The first gap of a non-separable three-dimensional optical lattice, without searching the zone

An atom in the infinite continuum has H = −(∂x² + 2∂y² + 2∂z²) + V, of period 2π in each coordinate, with

V = −C₁ − 0.6 C₂ − 0.8 C₃ − 0.8 C₄ + 0.6 C₅
C₁ = cos x
C₂ = cos y
C₃ = cos z
C₄ = cos y cos z
C₅ = cos x cos 2z

All quantities are dimensionless, and Eₙ(k) is the nth Bloch level. Bound Δ = min E₂(k) − max E₁(k).

Bounds are rounded outwards (lower ones down, upper ones up). Percentages and bounds on Δ come from the printed numbers.

First compare with separable potentials. For factors in [−1, 1], a product falls short of 1 by at most the sum of their shortfalls, and is at most the mean of their squares. Both bounds are exact at the origin:

−1 + cos y + cos z ≤ C₄ ≤ 1/2 + (1/4) cos 2y + (1/4) cos 2z
−1 + cos x + cos 2z ≤ C₅ ≤ 1/2 + (1/4) cos 2x + (1/4) cos 4z
V ≥ V₋ = −1 − 0.4 cos x − 0.6 cos y − 0.2 cos 2y − 0.8 cos z + 0.4 cos 2z
V ≤ V₊ = 1.1 − cos x + 0.15 cos 2x − 1.4 cos y − 1.6 cos z + 0.15 cos 4z

Their bands are sums of one-dimensional bands, whose edges are periodic or antiperiodic levels. Leaving out the constants:

axis | V₋: band 1 starts above | V₋: band 2 starts above | V₊: band 1 ends below
x | −0.076 | 0.427 | −0.320
y | −0.096 | 0.788 | −0.302
z | −0.142 | 0.801 | −0.431

So E₁ ≤ 1.1 − 0.32 − 0.302 − 0.431 = 0.047 and, exciting along x, E₂ ≥ −1 + 0.427 − 0.096 − 0.142 = −0.811. These bounds overlap, so they don't decide whether there is a gap.

Next put walls at x, y, z = ±π. Every Bloch state is allowed by free (Neumann) walls, and every state within hard (Dirichlet) walls obeys any Bloch condition. So at all k, E₂ is at least the second free level N₂, and E₁ at most the first hard level D₁. The box's states separate by parity. Term by term V ≥ −(1×1 + 0.6×1 + 0.8×1 + 0.8×1 + 0.6×1) = −3.8, and subdividing the cell proves V ≥ v = −2.74.

The factor cosⁿ(x/2) vanishes on the walls, and has ⟨−∂x²⟩ = n²/(8n − 4) and ⟨cos hx⟩ = n!²/[(n − h)!(n + h)!]. The product with n = 2, 1 and 1 has kinetic energy 1/3 + 1/2 + 1/2, and ⟨C₁⟩ = 2/3, ⟨C₂⟩ = 1/2, ⟨C₃⟩ = 1/2, ⟨C₄⟩ = 1/4 and ⟨C₅⟩ = 0. So D₁ ≤ −0.233.

N₂ is the least of the second all-even free level and the other parities' lowest ones.

In large bases of sines and cosines, Ritz's method and a Schur complement, with V ≥ −2.74 on the omitted functions, give:

walls | first function | its energy | lowest level | second level
free | 1 | 0 | [−0.726, −0.725] | [0.888, 0.889]
free | sin(z/2) | 0.9 | [0.378, 0.379] | –
free | sin(y/2) | 0.8 | [0.322, 0.323] | –
free | sin(x/2) | 0.75 | [0.21387, 0.21388] | –
free | sin(y/2) sin(z/2) | 1.5 | [1.064, 1.065] | –
free | sin(x/2) sin(z/2) | 1.65 | [1.415, 1.416] | –
free | sin(x/2) sin(y/2) | 1.55 | [1.290, 1.291] | –
free | sin(x/2) sin(y/2) sin(z/2) | 2.25 | [2.071, 2.072] | –
hard | cos(x/2) cos(y/2) cos(z/2) | −0.15 | [−0.35151, −0.35150] | –

So N₂ ≥ 0.21387, from the sin(x/2) level, D₁ ≤ −0.35150, and Δ ≥ 0.56537. Conversely, E₂ ≤ 0.21388 at k = (1/2, 0, 0) and E₁ ≥ −0.35151 at (1/2, 1/2, 1/2), so Δ ≤ 0.56539. Reflected in the walls, a box's states are Bloch states, and here the walls lose nothing within the precision. Smaller bases, with at least one function for each level, fall short of that upper bound on Δ as follows.

kinetic energy up to | free functions | N₂ ≥ | D₁ ≤ | Δ ≥ | relative shortfall | time
1 | 9 | −1.48 | −0.14 | −1.34 | 337% | 71 ms
2.5 | 19 | −0.19 | −0.14 | −0.05 | 109% | 0.2 s
5 | 45 | 0.19 | −0.24 | 0.43 | 24% | 58 ms
10 | 102 | 0.2111 | −0.3483 | 0.5594 | 1.1% | 62 ms
20 | 251 | 0.21384 | −0.35147 | 0.56531 | 0.014% | 80 ms
40 | 652 | 0.21387 | −0.35150 | 0.56537 | 0.0035% | 0.2 s

Moving one pair of walls to 0 and 2π gives N₂ ≥ −0.693 and D₁ ≤ 0.527 for x; N₂ ≥ −0.531 and D₁ ≤ 0.67 for y; N₂ ≥ −0.552 and D₁ ≤ 0.755 for z. Each of these fails to separate the bands.